What an optimal P, Q and G certificate looks like

Example 1: CoP⁻ at 1.83 Å (quartet), in 6-31G

CoP⁻, with its nuclei 1.83 Å apart along z. We keep 15 electrons in 26 localized ROHF/6-31G orbitals of the quartet, and freeze 28 core electrons. Filled in Hartree–Fock: 1 = dδ(Co), 2 = dz²(Co), 3 = σ(Co–P), 4 = s(P), 5 = px(P), 6 = py(P). Half filled: 7 = dyz(Co), 8 = dxz(Co), 9 = dδ′(Co). Empty: 10 = σ*(Co–P). Outer (empty, and beyond the valence shells): 11–22 = s, px, py, pz, px′, py′, pz′, dxy, dyz, dz², dxz, dx²−y² on Co; 23–26 = s, px, py, pz on P.

H is the Hamiltonian in these orbitals, defined by its integrals rounded to doubles, and E₀ is its lowest quartet energy, in this finite basis and not the continuum. Energies are in millihartree, measured from the Hartree–Fock energy, rounded to −1721.76723 hartree. Hartree–Fock means the solution that our iterations reach, which need not be the lowest. Bounds are proved, rounding errors included, and other numbers are only computed. The bounds are rounded outwards, and the windows between them come from the printed numbers. A solve can stop short of its optimum, usually by under 0.1 millihartree, so two solves of the same program can differ slightly.

A lower bound L comes from a semidefinite program that writes H − L as a sum of squares, plus terms that vanish at this electron number and spin. The P, Q and G conditions supply the squares O†O in which O is a sum of terms a_p a_q (P), of terms a†_p a†_q (Q), or of terms a†_p a_q and a constant (G). We take the state with S_z = S.

An upper bound comes from a trial state, for which we try two or more choices of orbitals and starting point, suggested by a rough solve of a larger program that also has squares of cubic operators, and keep the most promising. Apart from the bound, we compute the state's second-order perturbation correction, from a random sample of its terms if there are too many to sum.

A selected-CI trial state of about 500,000 determinants in localized orbitals gives E₀ ≤ −248.5, and second-order perturbation theory would lower its energy by 8.2. P, Q and G give E₀ ≥ −375.8, so the window between the bounds is 127.3 wide.

Each condition splits into blocks by the spin of O. Orbitals are numbered as above, with their spins. Every term of G has its Hartree–Fock mean subtracted. A block's weight is the sum of its squared coefficients, its rank counts its orthogonal squares that weigh over 1 millihartree, and its slack is the mean of its squares in the trial state. The slacks add up to the window, apart from rounding.
block | rank | weight | slack
same-spin P | 281 | 20000 | 8.77
opposite-spin P | 322 | 24000 | 19.98
same-spin Q | 23 | 160 | 1.15
opposite-spin Q | 38 | 1300 | 8.87
spin-conserving G | 217 | 23000 | 78.49
spin-flip G | 178 | 5800 | 9.99

Let Z be a block's Gram matrix, so that its squares sum to Σ Z_AB A†B over its terms A and B. A term's weight is Z_AA. Completing the square on A splits off Z_AA O†O, with O = Σ_B (Z_AB/Z_AA) B. The bound is tight only if O nearly annihilates the ground state. If Hartree–Fock dominates that state, O is built mostly of terms that annihilate Hartree–Fock, and uses the other terms X to cancel what correlation leaves. If X is nearly orthogonal to the rest of those, its best coefficient is about −Σ_B c_B ⟨X†B⟩/⟨X†X⟩, where the c_B are the coefficients of the terms that annihilate Hartree–Fock. Below, means are in the trial state, in thousandths.

Same-spin P. Here are some of its heaviest terms.
term | orbitals | weight
a18↑ a1↑ | outer dxy(Co) and dδ(Co) | 470
a19↑ a7↑ | outer dyz(Co) and dyz(Co) | 460
a20↓ a2↓ | outer dz²(Co) and dz²(Co) | 450
a20↑ a2↑ | outer dz²(Co) and dz²(Co) | 400
a22↑ a1↑ | outer dx²−y²(Co) and dδ(Co) | 300
a21↓ a8↓ | outer dxz(Co) and dxz(Co) | 250
a18↓ a1↓ | outer dxy(Co) and dδ(Co) | 250
a22↓ a9↓ | outer dx²−y²(Co) and dδ′(Co) | 250

Complete the square on a18↑ a1↑. Its largest terms are these.
term B | orbitals | coefficient | ⟨B†B⟩
a18↑ a1↑ | outer dxy(Co) and dδ(Co) | 1.00 | 1.3
a22↑ a1↑ | outer dx²−y²(Co) and dδ(Co) | −0.29 | 3.3
a18↑ a9↑ | outer dxy(Co) and dδ′(Co) | 0.29 | 3.5
a20↑ a2↑ | outer dz²(Co) and dz²(Co) | 0.25 | 0.57
a19↑ a7↑ | outer dyz(Co) and dyz(Co) | 0.23 | 0.68
a21↑ a8↑ | outer dxz(Co) and dxz(Co) | 0.23 | 0.68
a21↑ a5↑ | outer dxz(Co) and px(P) | 0.05 | 5.3
With only the terms that annihilate Hartree–Fock, ⟨O†O⟩ would be 0.39. With all its terms it is 0.36.

Complete the square on a18↓ a1↓. Its largest terms are these.
term B | orbitals | coefficient | ⟨B†B⟩
a18↓ a1↓ | outer dxy(Co) and dδ(Co) | 1.00 | 0.16
a20↓ a2↓ | outer dz²(Co) and dz²(Co) | 0.25 | 0.39
a18↓ a9↓ | outer dxy(Co) and dδ′(Co) | 0.24 | 0.042
a22↓ a1↓ | outer dx²−y²(Co) and dδ(Co) | −0.24 | 0.18
a19↓ a7↓ | outer dyz(Co) and dyz(Co) | 0.15 | 0.030
With only the terms that annihilate Hartree–Fock, ⟨O†O⟩ would be 0.14. With all its terms it is 0.15.

Opposite-spin P. Here are some of its heaviest terms.
term | orbitals | weight
a1↑ a18↓ | dδ(Co) and outer dxy(Co) | 270
a22↑ a22↓ | outer dx²−y²(Co) | 270
a19↑ a19↓ | outer dyz(Co) | 260
a20↑ a20↓ | outer dz²(Co) | 250
a8↑ a21↓ | dxz(Co) and outer dxz(Co) | 240
a2↑ a20↓ | dz²(Co) and outer dz²(Co) | 230
a9↑ a18↓ | dδ′(Co) and outer dxy(Co) | 200
a20↑ a2↓ | outer dz²(Co) and dz²(Co) | 170

Complete the square on a1↑ a18↓. The largest term of O that doesn't annihilate Hartree–Fock is X = a3↑ a2↓, for σ(Co–P) and dz²(Co), with ⟨X†X⟩ = 835. The largest that do are these.
term B | orbitals | coefficient | ⟨B†B⟩ | ⟨X†B⟩
a1↑ a18↓ | dδ(Co) and outer dxy(Co) | 1.00 | 3.5 | 0
a18↑ a1↓ | outer dxy(Co) and dδ(Co) | −0.61 | 3.9 | 0
a2↑ a20↓ | dz²(Co) and outer dz²(Co) | 0.26 | 2.9 | 1
a22↑ a1↓ | outer dx²−y²(Co) and dδ(Co) | 0.21 | 4.0 | 0
a18↑ a9↓ | outer dxy(Co) and dδ′(Co) | −0.21 | 0.088 | 2
a9↑ a18↓ | dδ′(Co) and outer dxy(Co) | 0.21 | 3.8 | 0
a1↑ a22↓ | dδ(Co) and outer dx²−y²(Co) | −0.21 | 1.2 | 0
a8↑ a21↓ | dxz(Co) and outer dxz(Co) | 0.20 | 1.5 | 0
These suggest −(0.26·1 − 0.21·2)/835 = 0.000 for the coefficient of X, and the certificate has 0.013.
With only the terms that annihilate Hartree–Fock, ⟨O†O⟩ would be 1.1. With all its terms it is 1.2.

Complete the square on a22↑ a22↓. The largest term of O that doesn't annihilate Hartree–Fock is X = a3↑ a3↓, for σ(Co–P), with ⟨X†X⟩ = 919. The largest that do are these.
term B | orbitals | coefficient | ⟨B†B⟩ | ⟨X†B⟩
a22↑ a22↓ | outer dx²−y²(Co) | 1.00 | 0.30 | −2
a20↑ a20↓ | outer dz²(Co) | 0.12 | 0.66 | −3
a19↑ a19↓ | outer dyz(Co) | 0.10 | 0.32 | −3
a21↑ a21↓ | outer dxz(Co) | 0.10 | 0.32 | −3
a13↑ a13↓ | outer py(Co) | 0.09 | 6.6 | −38
a12↑ a12↓ | outer px(Co) | 0.09 | 6.6 | −38
These suggest −(−1.00·2 − 0.12·3 − 0.10·3 − 0.10·3 − 0.09·38 − 0.09·38)/919 = 0.011 for the coefficient of X, and the certificate has 0.043.
With only the terms that annihilate Hartree–Fock, ⟨O†O⟩ would be 1.5. With all its terms it is 2.3.

Same-spin Q. Here are some of its heaviest terms.
term | orbitals | weight
a†10↑ a†2↑ | σ*(Co–P) and dz²(Co) | 13

Complete the square on a†10↑ a†2↑. The largest term of O that doesn't annihilate Hartree–Fock is X = a†20↑ a†10↑, for outer dz²(Co) and σ*(Co–P), with ⟨X†X⟩ = 896. The largest that do are these.
term B | orbitals | coefficient | ⟨B†B⟩ | ⟨X†B⟩
a†10↑ a†2↑ | σ*(Co–P) and dz²(Co) | 1.00 | 12.2 | −1
a†10↑ a†3↑ | σ*(Co–P) and σ(Co–P) | 0.59 | 16.8 | 1
a†10↑ a†4↑ | σ*(Co–P) and s(P) | −0.23 | 9.7 | −2
a†4↑ a†3↑ | s(P) and σ(Co–P) | −0.16 | 0.84 | 0
a†4↑ a†2↑ | s(P) and dz²(Co) | 0.16 | 0.72 | −1
a†20↑ a†2↑ | outer dz²(Co) and dz²(Co) | −0.16 | 52.4 | 126
a†26↑ a†3↑ | outer pz(P) and σ(Co–P) | −0.15 | 46.2 | 0
These suggest −(−1.00·1 + 0.59·1 + 0.23·2 − 0.16·1 − 0.16·126)/896 = 0.023 for the coefficient of X, and the certificate has 0.035.
With only the terms that annihilate Hartree–Fock, ⟨O†O⟩ would be 8.3. With all its terms it is 7.9.

Opposite-spin Q. Here are some of its heaviest terms.
term | orbitals | weight
a†4↑ a†4↓ | s(P) | 210
a†9↑ a†9↓ | dδ′(Co) | 62
a†1↑ a†1↓ | dδ(Co) | 62
a†5↑ a†5↓ | px(P) | 46
a†8↑ a†8↓ | dxz(Co) | 41
a†2↑ a†2↓ | dz²(Co) | 34
a†3↑ a†3↓ | σ(Co–P) | 29
a†4↑ a†3↓ | s(P) and σ(Co–P) | 25

Complete the square on a†4↑ a†4↓. The largest term of O that doesn't annihilate Hartree–Fock is X = a†10↑ a†10↓, for σ*(Co–P), with ⟨X†X⟩ = 785. The largest that do are these.
term B | orbitals | coefficient | ⟨B†B⟩ | ⟨X†B⟩
a†4↑ a†4↓ | s(P) | 1.00 | 7.2 | −44
a†5↑ a†5↓ | px(P) | 0.23 | 8.6 | −12
a†6↑ a†6↓ | py(P) | 0.23 | 8.6 | −12
a†4↑ a†10↓ | s(P) and σ*(Co–P) | 0.12 | 12.5 | −7
a†10↑ a†3↓ | σ*(Co–P) and σ(Co–P) | −0.12 | 31.7 | 59
These suggest −(−1.00·44 − 0.23·12 − 0.23·12 − 0.12·7 − 0.12·59)/785 = 0.073 for the coefficient of X, and the certificate has 0.136.
With only the terms that annihilate Hartree–Fock, ⟨O†O⟩ would be 14.1. With all its terms it is 10.0.

Spin-conserving G. Here are some of its heaviest terms.
term | orbitals | weight
a†7↑ a19↑ | outer dyz(Co) → dyz(Co) | 530
a†1↑ a18↑ | outer dxy(Co) → dδ(Co) | 500
a†9↑ a22↑ | outer dx²−y²(Co) → dδ′(Co) | 500
a†2↓ a20↓ | outer dz²(Co) → dz²(Co) | 490
a†2↑ a20↑ | outer dz²(Co) → dz²(Co) | 480
a†8↓ a21↓ | outer dxz(Co) → dxz(Co) | 290
a†1↑ a22↑ | outer dx²−y²(Co) → dδ(Co) | 270
a†9↑ a18↑ | outer dxy(Co) → dδ′(Co) | 270

Complete the square on a†7↑ a19↑. The largest term of O that doesn't annihilate Hartree–Fock is X = a†20↓ a2↓, for dz²(Co) → outer dz²(Co), with ⟨X†X⟩ = 874. The largest that do are these.
term B | orbitals | coefficient | ⟨B†B⟩ | ⟨X†B⟩
a†7↑ a19↑ | outer dyz(Co) → dyz(Co) | 1.00 | 5.1 | −19
a†7↓ a19↓ | outer dyz(Co) → dyz(Co) | 0.59 | 1.9 | −3
a†2↑ a20↑ | outer dz²(Co) → dz²(Co) | 0.58 | 3.8 | −21
a†8↑ a21↑ | outer dxz(Co) → dxz(Co) | 0.53 | 5.1 | −19
a†1↑ a18↑ | outer dxy(Co) → dδ(Co) | 0.49 | 3.9 | −16
a†9↑ a22↑ | outer dx²−y²(Co) → dδ′(Co) | 0.48 | 3.8 | −16
a†2↓ a20↓ | outer dz²(Co) → dz²(Co) | 0.45 | 3.6 | 0
These suggest −(−1.00·19 − 0.59·3 − 0.58·21 − 0.53·19 − 0.49·16 − 0.48·16)/874 = 0.067 for the coefficient of X, and the certificate has 0.124.
With only the terms that annihilate Hartree–Fock, ⟨O†O⟩ would be 76.0. With all its terms it is 8.9.

Complete the square on a†9↑ a22↑. The largest term of O that doesn't annihilate Hartree–Fock is X = a†18↓ a1↓, for dδ(Co) → outer dxy(Co), with ⟨X†X⟩ = 987. The largest that do are these.
term B | orbitals | coefficient | ⟨B†B⟩ | ⟨X†B⟩
a†9↑ a22↑ | outer dx²−y²(Co) → dδ′(Co) | 1.00 | 3.8 | −20
a†9↓ a22↓ | outer dx²−y²(Co) → dδ′(Co) | 0.58 | 1.5 | 0
a†7↑ a19↑ | outer dyz(Co) → dyz(Co) | 0.51 | 5.1 | −20
a†8↑ a21↑ | outer dxz(Co) → dxz(Co) | 0.51 | 5.1 | −20
a†1↑ a18↑ | outer dxy(Co) → dδ(Co) | 0.50 | 3.9 | −26
These suggest −(−1.00·20 − 0.51·20 − 0.51·20 − 0.50·26)/987 = 0.054 for the coefficient of X, and the certificate has 0.126.
With only the terms that annihilate Hartree–Fock, ⟨O†O⟩ would be 67.9. With all its terms it is 8.7.

Spin-flip G. Here are some of its heaviest terms.
term | orbitals | weight
a†1↑ a18↓ | outer dxy(Co) → dδ(Co) | 150
a†9↑ a22↓ | outer dx²−y²(Co) → dδ′(Co) | 150
a†2↑ a20↓ | outer dz²(Co) → dz²(Co) | 140
a†8↑ a21↓ | outer dxz(Co) → dxz(Co) | 130
a†9↑ a18↓ | outer dxy(Co) → dδ′(Co) | 98
a†4↑ a4↓ | s(P) | 76
a†2↑ a22↓ | outer dx²−y²(Co) → dz²(Co) | 76
a†2↓ a20↑ | outer dz²(Co) → dz²(Co) | 74

Complete the square on a†1↑ a18↓. The largest term of O that doesn't annihilate Hartree–Fock is X = a†18↑ a1↓, for dδ(Co) → outer dxy(Co), with ⟨X†X⟩ = 983. The largest that do are these.
term B | orbitals | coefficient | ⟨B†B⟩ | ⟨X†B⟩
a†1↑ a18↓ | outer dxy(Co) → dδ(Co) | 1.00 | 0.95 | 26
a†9↑ a22↓ | outer dx²−y²(Co) → dδ′(Co) | 0.42 | 0.28 | −4
a†2↑ a20↓ | outer dz²(Co) → dz²(Co) | 0.37 | 1.1 | 4
a†8↑ a21↓ | outer dxz(Co) → dxz(Co) | 0.30 | 0.36 | 4
a†7↑ a19↓ | outer dyz(Co) → dyz(Co) | 0.30 | 0.36 | 4
a†1↑ a22↓ | outer dx²−y²(Co) → dδ(Co) | −0.29 | 0.30 | −13
These suggest −(1.00·26 − 0.42·4 + 0.37·4 + 0.30·4 + 0.30·4 + 0.29·13)/983 = −0.033 for the coefficient of X, and the certificate has −0.060.
With only the terms that annihilate Hartree–Fock, ⟨O†O⟩ would be 2.5. With all its terms it is 1.5.

Complete the square on a†2↑ a22↓. The largest term of O that doesn't annihilate Hartree–Fock is X = a†22↑ a2↓, for dz²(Co) → outer dx²−y²(Co), with ⟨X†X⟩ = 871. The largest that do are these.
term B | orbitals | coefficient | ⟨B†B⟩ | ⟨X†B⟩
a†2↑ a22↓ | outer dx²−y²(Co) → dz²(Co) | 1.00 | 0.25 | 3
a†9↑ a20↓ | outer dz²(Co) → dδ′(Co) | 0.64 | 0.43 | 16
a†1↑ a20↓ | outer dz²(Co) → dδ(Co) | −0.36 | 0.46 | −9
a†7↑ a19↓ | outer dyz(Co) → dyz(Co) | 0.18 | 0.36 | 0
a†8↑ a21↓ | outer dxz(Co) → dxz(Co) | −0.18 | 0.36 | 0
a†9↑ a26↓ | outer pz(P) → dδ′(Co) | −0.10 | 0.036 | 2
a†4↑ a22↓ | outer dx²−y²(Co) → s(P) | −0.09 | 0.020 | 0
These suggest −(1.00·3 + 0.64·16 + 0.36·9 − 0.10·2)/871 = −0.019 for the coefficient of X, and the certificate has −0.033.
With only the terms that annihilate Hartree–Fock, ⟨O†O⟩ would be 0.74. With all its terms it is 0.70.

Example 2: MgP at 4.50 Å (quartet), in cc-pVDZ

The definitions and methods carry over from above, with every symbol now referring to this example.

MgP, with its nuclei 4.50 Å apart along z. We keep 7 electrons in 26 localized ROHF/cc-pVDZ orbitals of the quartet, and freeze 20 core electrons. Filled in Hartree–Fock: 1 = s(Mg), 2 = s(P). Half filled: 3 = px(P), 4 = py(P), 5 = pz(P). Empty: 6 = px(Mg), 7 = py(Mg), 8 = pz(Mg). Outer (empty, and beyond the valence shells): 9–17 = s, px, py, pz, dxy, dyz, dz², dxz, dx²−y² on Mg; 18–26 = s, px, py, pz, dxy, dyz, dz², dxz, dx²−y² on P.

Energies are in millihartree, measured from the Hartree–Fock energy, rounded to −540.31682 hartree.

A selected-CI trial state of about 67,000 determinants in natural orbitals gives E₀ ≤ −116.36, and second-order perturbation theory would lower its energy by 0.01. P, Q and G give E₀ ≥ −127.47, so the window between the bounds is 11.11 wide.

block | rank | weight | slack
same-spin P | 436 | 32000 | 1.93
opposite-spin P | 429 | 32000 | 1.28
same-spin Q | 1 | 5.1 | 0.01
opposite-spin Q | 2 | 240 | 0.57
spin-conserving G | 117 | 17000 | 6.01
spin-flip G | 116 | 5700 | 1.31

Same-spin P. Here are some of its heaviest terms.
term | orbitals | weight
a23↓ a2↓ | outer dyz(P) and s(P) | 320
a24↓ a2↓ | outer dz²(P) and s(P) | 320
a26↓ a2↓ | outer dx²−y²(P) and s(P) | 300
a14↓ a1↓ | outer dyz(Mg) and s(Mg) | 260
a21↓ a2↓ | outer pz(P) and s(P) | 250
a15↓ a1↓ | outer dz²(Mg) and s(Mg) | 250
a20↓ a2↓ | outer py(P) and s(P) | 250
a15↑ a1↑ | outer dz²(Mg) and s(Mg) | 230

Complete the square on a23↓ a2↓. Its largest terms are these.
term B | orbitals | coefficient | ⟨B†B⟩
a23↓ a2↓ | outer dyz(P) and s(P) | 1.00 | 0.0089
a21↓ a4↓ | outer pz(P) and py(P) | −0.07 | under 0.001
a20↓ a5↓ | outer py(P) and pz(P) | −0.06 | under 0.001
a4↓ a1↓ | py(P) and s(Mg) | −0.05 | 11.1
a23↓ a18↓ | outer dyz(P) and outer s(P) | −0.04 | under 0.001
a11↓ a2↓ | outer py(Mg) and s(P) | 0.03 | 0.91
With only the terms that annihilate Hartree–Fock, ⟨O†O⟩ would be 0.01. With all its terms it is 0.01.

Complete the square on a26↓ a2↓. Its largest terms are these.
term B | orbitals | coefficient | ⟨B†B⟩
a26↓ a2↓ | outer dx²−y²(P) and s(P) | 1.00 | under 0.001
a20↓ a4↓ | outer py(P) and py(P) | 0.07 | under 0.001
a19↓ a3↓ | outer px(P) and px(P) | −0.07 | under 0.001
a26↓ a18↓ | outer dx²−y²(P) and outer s(P) | −0.03 | under 0.001
With only the terms that annihilate Hartree–Fock, ⟨O†O⟩ would be 0.00. With all its terms it is 0.00.

Opposite-spin P. Here are some of its heaviest terms.
term | orbitals | weight
a15↑ a15↓ | outer dz²(Mg) | 240
a16↑ a16↓ | outer dxz(Mg) | 240
a14↑ a14↓ | outer dyz(Mg) | 240
a17↑ a17↓ | outer dx²−y²(Mg) | 240
a13↑ a13↓ | outer dxy(Mg) | 230
a15↑ a1↓ | outer dz²(Mg) and s(Mg) | 200
a17↑ a13↓ | outer dx²−y²(Mg) and outer dxy(Mg) | 200
a13↑ a17↓ | outer dxy(Mg) and outer dx²−y²(Mg) | 190

Complete the square on a15↑ a15↓. The largest term of O that doesn't annihilate Hartree–Fock is X = a1↑ a1↓, for s(Mg), with ⟨X†X⟩ = 929. The largest that do are these.
term B | orbitals | coefficient | ⟨B†B⟩ | ⟨X†B⟩
a15↑ a15↓ | outer dz²(Mg) | 1.00 | 0.16 | −12
a8↑ a8↓ | pz(Mg) | 0.27 | 19.6 | −135
a12↑ a8↓ | outer pz(Mg) and pz(Mg) | −0.21 | 0.76 | 26
a8↑ a12↓ | pz(Mg) and outer pz(Mg) | −0.17 | 0.75 | 26
a12↑ a12↓ | outer pz(Mg) | 0.15 | 0.12 | −10
These suggest −(−1.00·12 − 0.27·135 − 0.21·26 − 0.17·26 − 0.15·10)/929 = 0.064 for the coefficient of X, and the certificate has 0.106.
With only the terms that annihilate Hartree–Fock, ⟨O†O⟩ would be 9.9. With all its terms it is 0.01.

Complete the square on a13↑ a17↓. Its largest terms are these.
term B | orbitals | coefficient | ⟨B†B⟩
a13↑ a17↓ | outer dxy(Mg) and outer dx²−y²(Mg) | 1.00 | under 0.001
a17↑ a13↓ | outer dx²−y²(Mg) and outer dxy(Mg) | 0.15 | under 0.001
a10↑ a7↓ | outer px(Mg) and py(Mg) | 0.13 | under 0.001
a11↑ a6↓ | outer py(Mg) and px(Mg) | −0.13 | under 0.001
a7↑ a6↓ | py(Mg) and px(Mg) | 0.13 | under 0.001
a6↑ a7↓ | px(Mg) and py(Mg) | −0.12 | under 0.001
a14↑ a16↓ | outer dyz(Mg) and outer dxz(Mg) | 0.04 | under 0.001
a16↑ a14↓ | outer dxz(Mg) and outer dyz(Mg) | −0.04 | under 0.001
With only the terms that annihilate Hartree–Fock, ⟨O†O⟩ would be 0.00. With all its terms it is 0.00.

Opposite-spin Q. Here are some of its heaviest terms.
term | orbitals | weight
a†2↑ a†2↓ | s(P) | 190
a†1↑ a†1↓ | s(Mg) | 46

Complete the square on a†2↑ a†2↓. The largest term of O that doesn't annihilate Hartree–Fock is X = a†24↑ a†24↓, for outer dz²(P), with ⟨X†X⟩ = 989. The largest that do are these.
term B | orbitals | coefficient | ⟨B†B⟩ | ⟨X†B⟩
a†2↑ a†2↓ | s(P) | 1.00 | 6.2 | −24
a†5↑ a†5↓ | pz(P) | 0.05 | 15.9 | 0
a†5↑ a†1↓ | pz(P) and s(Mg) | −0.04 | 2.3 | 3
a†3↑ a†3↓ | px(P) | 0.04 | 15.2 | 0
a†4↑ a†4↓ | py(P) | 0.04 | 15.2 | 0
These suggest −(−1.00·24 − 0.04·3)/989 = 0.024 for the coefficient of X, and the certificate has 0.035.
With only the terms that annihilate Hartree–Fock, ⟨O†O⟩ would be 6.3. With all its terms it is 1.3.

Spin-conserving G. Here are some of its heaviest terms.
term | orbitals | weight
a†2↓ a23↓ | outer dyz(P) → s(P) | 420
a†2↓ a24↓ | outer dz²(P) → s(P) | 420
a†2↓ a26↓ | outer dx²−y²(P) → s(P) | 400
a†2↓ a21↓ | outer pz(P) → s(P) | 340
a†2↓ a20↓ | outer py(P) → s(P) | 330
a†2↓ a18↓ | outer s(P) → s(P) | 280
a†5↑ a24↑ | outer dz²(P) → pz(P) | 210
a†3↑ a19↑ | outer px(P) → px(P) | 200

Complete the square on a†2↓ a23↓. The largest term of O that doesn't annihilate Hartree–Fock is X = a†23↑ a2↑, for s(P) → outer dyz(P), with ⟨X†X⟩ = 982. The largest that do are these.
term B | orbitals | coefficient | ⟨B†B⟩ | ⟨X†B⟩
a†2↓ a23↓ | outer dyz(P) → s(P) | 1.00 | 0.76 | −24
a†4↓ a21↓ | outer pz(P) → py(P) | 0.13 | 0.96 | 0
a†5↓ a20↓ | outer py(P) → pz(P) | 0.12 | 1.0 | 0
a†23↑ a26↑ | outer dx²−y²(P) → outer dyz(P) | −0.09 | 10.1 | 0
a†25↑ a22↑ | outer dxy(P) → outer dxz(P) | 0.09 | 10.1 | 0
These suggest −(−1.00·24)/982 = 0.024 for the coefficient of X, and the certificate has 0.036.
With only the terms that annihilate Hartree–Fock, ⟨O†O⟩ would be 0.92. With all its terms it is 0.33.

Complete the square on a†3↑ a19↑. The largest term of O that doesn't annihilate Hartree–Fock is X = a†18↓ a2↓, for s(P) → outer s(P), with ⟨X†X⟩ = 954. The largest that do are these.
term B | orbitals | coefficient | ⟨B†B⟩ | ⟨X†B⟩
a†3↑ a19↑ | outer px(P) → px(P) | 1.00 | 2.8 | −27
a†4↑ a20↑ | outer py(P) → py(P) | 0.69 | 2.8 | −27
a†2↓ a18↓ | outer s(P) → s(P) | 0.68 | 3.0 | 0
a†5↑ a21↑ | outer pz(P) → pz(P) | 0.61 | 2.6 | −26
a†2↑ a18↑ | outer s(P) → s(P) | 0.60 | 1.7 | −24
a†3↓ a19↓ | outer px(P) → px(P) | 0.33 | 1.0 | 0
These suggest −(−1.00·27 − 0.69·27 − 0.61·26 − 0.60·24)/954 = 0.080 for the coefficient of X, and the certificate has 0.085.
With only the terms that annihilate Hartree–Fock, ⟨O†O⟩ would be 26.3. With all its terms it is 1.0.

Spin-flip G. Here are some of its heaviest terms.
term | orbitals | weight
a†2↑ a2↓ | s(P) | 240
a†2↓ a21↑ | outer pz(P) → s(P) | 140
a†2↓ a26↑ | outer dx²−y²(P) → s(P) | 130
a†2↓ a25↑ | outer dxz(P) → s(P) | 130
a†2↓ a19↑ | outer px(P) → s(P) | 110
a†1↑ a13↓ | outer dxy(Mg) → s(Mg) | 98
a†1↑ a16↓ | outer dxz(Mg) → s(Mg) | 93
a†1↑ a14↓ | outer dyz(Mg) → s(Mg) | 93

Complete the square on a†2↑ a2↓. The largest term of O that doesn't annihilate Hartree–Fock is X = a†18↑ a2↓, for s(P) → outer s(P), with ⟨X†X⟩ = 953. The largest that do are these.
term B | orbitals | coefficient | ⟨B†B⟩ | ⟨X†B⟩
a†2↑ a2↓ | s(P) | 1.00 | 1.6 | 8
a†18↑ a18↓ | outer s(P) | 0.52 | 2.4 | 0
a†26↑ a26↓ | outer dx²−y²(P) | −0.27 | 0.13 | 0
a†22↑ a22↓ | outer dxy(P) | −0.27 | 0.13 | 0
a†24↑ a24↓ | outer dz²(P) | −0.24 | 0.16 | 0
a†23↑ a23↓ | outer dyz(P) | −0.23 | 0.15 | 0
a†25↑ a25↓ | outer dxz(P) | −0.23 | 0.15 | 0
These suggest −(1.00·8)/953 = −0.008 for the coefficient of X, and the certificate has 0.010.
With only the terms that annihilate Hartree–Fock, ⟨O†O⟩ would be 0.25. With all its terms it is 0.34.

Complete the square on a†2↓ a21↑. The largest term of O that doesn't annihilate Hartree–Fock is X = a†18↓ a5↑, for pz(P) → outer s(P), with ⟨X†X⟩ = 977. The largest that do are these.
term B | orbitals | coefficient | ⟨B†B⟩ | ⟨X†B⟩
a†2↓ a21↑ | outer pz(P) → s(P) | 1.00 | 1.8 | 26
a†2↓ a15↑ | outer dz²(Mg) → s(P) | 0.09 | 0.033 | −1
a†2↓ a12↑ | outer pz(Mg) → s(P) | 0.08 | 0.10 | −2
a†5↓ a18↑ | outer s(P) → pz(P) | −0.06 | 2.2 | 0
a†1↓ a24↑ | outer dz²(P) → s(Mg) | 0.05 | 0.79 | −1
a†2↓ a24↑ | outer dz²(P) → s(P) | −0.04 | 7.9 | 0
a†2↓ a18↑ | outer s(P) → s(P) | −0.04 | 1.2 | 1
These suggest −(1.00·26 − 0.09·1 − 0.08·2 − 0.05·1 − 0.04·1)/977 = −0.026 for the coefficient of X, and the certificate has −0.029.
With only the terms that annihilate Hartree–Fock, ⟨O†O⟩ would be 1.7. With all its terms it is 0.27.